Kambe's coupling scheme for a Heisenberg magnet on a graph of six sites and twelve bonds

Site i has spin sᵢ and spin vector Sᵢ (ħ = 1). Find the lowest eigenvalue E₀, and the fields h at which the magnetization jumps when −hΣᵢ Sᵢᶻ is added, for
  (a) H = 5S₁·S₂ + 5S₁·S₃ + 2S₁·S₅ + 2S₁·S₆ + 4S₂·S₃ + 2S₂·S₅ + 2S₂·S₆ + 2S₃·S₅ + 2S₃·S₆ + 2S₄·S₅ + 2S₄·S₆ + 4S₅·S₆, with spin 1 on sites 1, 2 and 3; 2 on site 4; 3/2 on sites 5 and 6
  (b) H = −S₁·S₂ − S₁·S₃ + 3S₁·S₅ + 3S₁·S₆ + 6S₂·S₃ + 3S₂·S₅ + 3S₂·S₆ + 3S₃·S₅ + 3S₃·S₆ + 3S₄·S₅ + 3S₄·S₆ + 2S₅·S₆, with all spins 1/2
  (c) H = 5S₁·S₂ + 5S₁·S₃ + S₁·S₅ + S₁·S₆ + 5S₂·S₃ + S₂·S₅ + S₂·S₆ + S₃·S₅ + S₃·S₆ + S₄·S₅ + S₄·S₆ + 6S₅·S₆, with all spins 1/2
  (d) H = S₁·S₂ + S₁·S₃ + 3S₁·S₅ + 3S₁·S₆ + 6S₂·S₃ + 3S₂·S₅ + 3S₂·S₆ + 3S₃·S₅ + 3S₃·S₆ + 3S₄·S₅ + 3S₄·S₆ + 6S₅·S₆, with all spins 1/2

(a) Let A = S₂ + S₃, B = S₁ + A, C = B + S₄, D = S₅ + S₆, S = C + D. Then
  H = 4S₂·S₃ + 5S₁·A + 4S₅·S₆ + 2C·D = −(1/2)A² + (5/2)B² − C² + D² + S² − 28.
These squares commute, a group of spin p has the square p(p + 1), and only the triangle rule ties their spins. For each spin of each group, keep the least sum of the terms within it, with the spins of its two parts that reach it:
  For A, spin 0 gives 0; 1 gives −1; 2 gives −3
  For B, spin 0 from (1, 1) gives −1; 1 from (1, 2) gives −3 + 5 = 2; 2 from (1, 2) gives −3 + 15 = 12; 3 from (1, 2) gives −3 + 30 = 27
  For C, spin 0 from (2, 2) gives 12; 1 from (1, 2) gives 2 − 2 = 0; 2 from (0, 2) gives −1 − 6 = −7; 3 from (1, 2) gives 2 − 12 = −10; 4 from (2, 2) gives 12 − 20 = −8; 5 from (3, 2) gives 27 − 30 = −3
  For D, spin 0 gives 0; 1 gives 2; 2 gives 6; 3 gives 12
  For S, spin 0 from (2, 2) gives −7 + 6 = −1; 1 from (2, 1) gives −7 + 2 + 2 = −3; 2 from (3, 1) gives −10 + 2 + 6 = −2; 3 from (3, 0) gives −10 + 12 = 2; 4 from (3, 1) gives −10 + 2 + 20 = 12; 5 from (4, 1) gives −8 + 2 + 30 = 24; 6 from (4, 2) gives −8 + 6 + 42 = 40; 7 from (5, 2) gives −3 + 6 + 56 = 59; 8 from (5, 3) gives −3 + 12 + 72 = 81

So E₀ = −3 − 28 = −31, at total spin 1. Minimizing each square separately would give −61, 97% too low. The slopes of the lower convex hull of the last line are the fields: the magnetization jumps to 2 at h = 1, to 3 at h = 4, to 4 at h = 10, to 5 at h = 12, to 6 at h = 16, to 7 at h = 19 and to 8 at h = 22.

(b) With the same groups,
  H = 6S₂·S₃ − S₁·A + 2S₅·S₆ + 3C·D = (7/2)A² − (1/2)B² − (3/2)C² − (1/2)D² + (3/2)S² − 45/8.
The least partial sums are
  For A, spin 0 gives 0; 1 gives 7
  For B, spin 1/2 from (1/2, 0) gives −3/8; 3/2 from (1/2, 1) gives 7 − 15/8 = 41/8
  For C, spin 0 from (1/2, 1/2) gives −3/8; 1 from (1/2, 1/2) gives −3/8 − 3 = −27/8; 2 from (3/2, 1/2) gives 41/8 − 9 = −31/8
  For D, spin 0 gives 0; 1 gives −1
  For S, spin 0 from (1, 1) gives −27/8 − 1 = −35/8; 1 from (2, 1) gives −31/8 − 1 + 3 = −15/8; 2 from (2, 1) gives −31/8 − 1 + 9 = 33/8; 3 from (2, 1) gives −31/8 − 1 + 18 = 105/8

So E₀ = −35/8 − 45/8 = −10, at total spin 0. Minimizing each square separately would give −35/2, 75% too low. The magnetization jumps to 1 at h = 5/2, to 2 at h = 6 and to 3 at h = 9.

(c) With the same groups,
  H = 5S₂·S₃ + 5S₁·A + 6S₅·S₆ + C·D = (5/2)B² − (1/2)C² + (5/2)D² + (1/2)S² − 81/8.
The least partial sums are
  For A, spin 0 gives 0; 1 gives 0
  For B, spin 1/2 from (1/2, 0) gives 15/8; 3/2 from (1/2, 1) gives 75/8
  For C, spin 0 from (1/2, 1/2) gives 15/8; 1 from (1/2, 1/2) gives 15/8 − 1 = 7/8; 2 from (3/2, 1/2) gives 75/8 − 3 = 51/8
  For D, spin 0 gives 0; 1 gives 5
  For S, spin 0 from (0, 0) gives 15/8; 1 from (1, 0) gives 7/8 + 1 = 15/8; 2 from (1, 1) gives 7/8 + 5 + 3 = 71/8; 3 from (2, 1) gives 51/8 + 5 + 6 = 139/8

So E₀ = 15/8 − 81/8 = −33/4, at total spin 0 or 1. Minimizing each square separately would give −45/4, 36% too low. The magnetization jumps to 2 at h = 7 and to 3 at h = 17/2.

(d) With the same groups,
  H = 6S₂·S₃ + S₁·A + 6S₅·S₆ + 3C·D = (5/2)A² + (1/2)B² − (3/2)C² + (3/2)D² + (3/2)S² − 75/8.
The least partial sums are
  For A, spin 0 gives 0; 1 gives 5
  For B, spin 1/2 from (1/2, 0) gives 3/8; 3/2 from (1/2, 1) gives 5 + 15/8 = 55/8
  For C, spin 0 from (1/2, 1/2) gives 3/8; 1 from (1/2, 1/2) gives 3/8 − 3 = −21/8; 2 from (3/2, 1/2) gives 55/8 − 9 = −17/8
  For D, spin 0 gives 0; 1 gives 3
  For S, spin 0 from (0, 0) gives 3/8; 1 from (1, 0) gives −21/8 + 3 = 3/8; 2 from (2, 0) gives −17/8 + 9 = 55/8; 3 from (2, 1) gives −17/8 + 3 + 18 = 151/8

So E₀ = 3/8 − 75/8 = −9, at total spin 0 or 1. Minimizing each square separately would give −18, 100% too low. The magnetization jumps to 2 at h = 13/2 and to 3 at h = 12.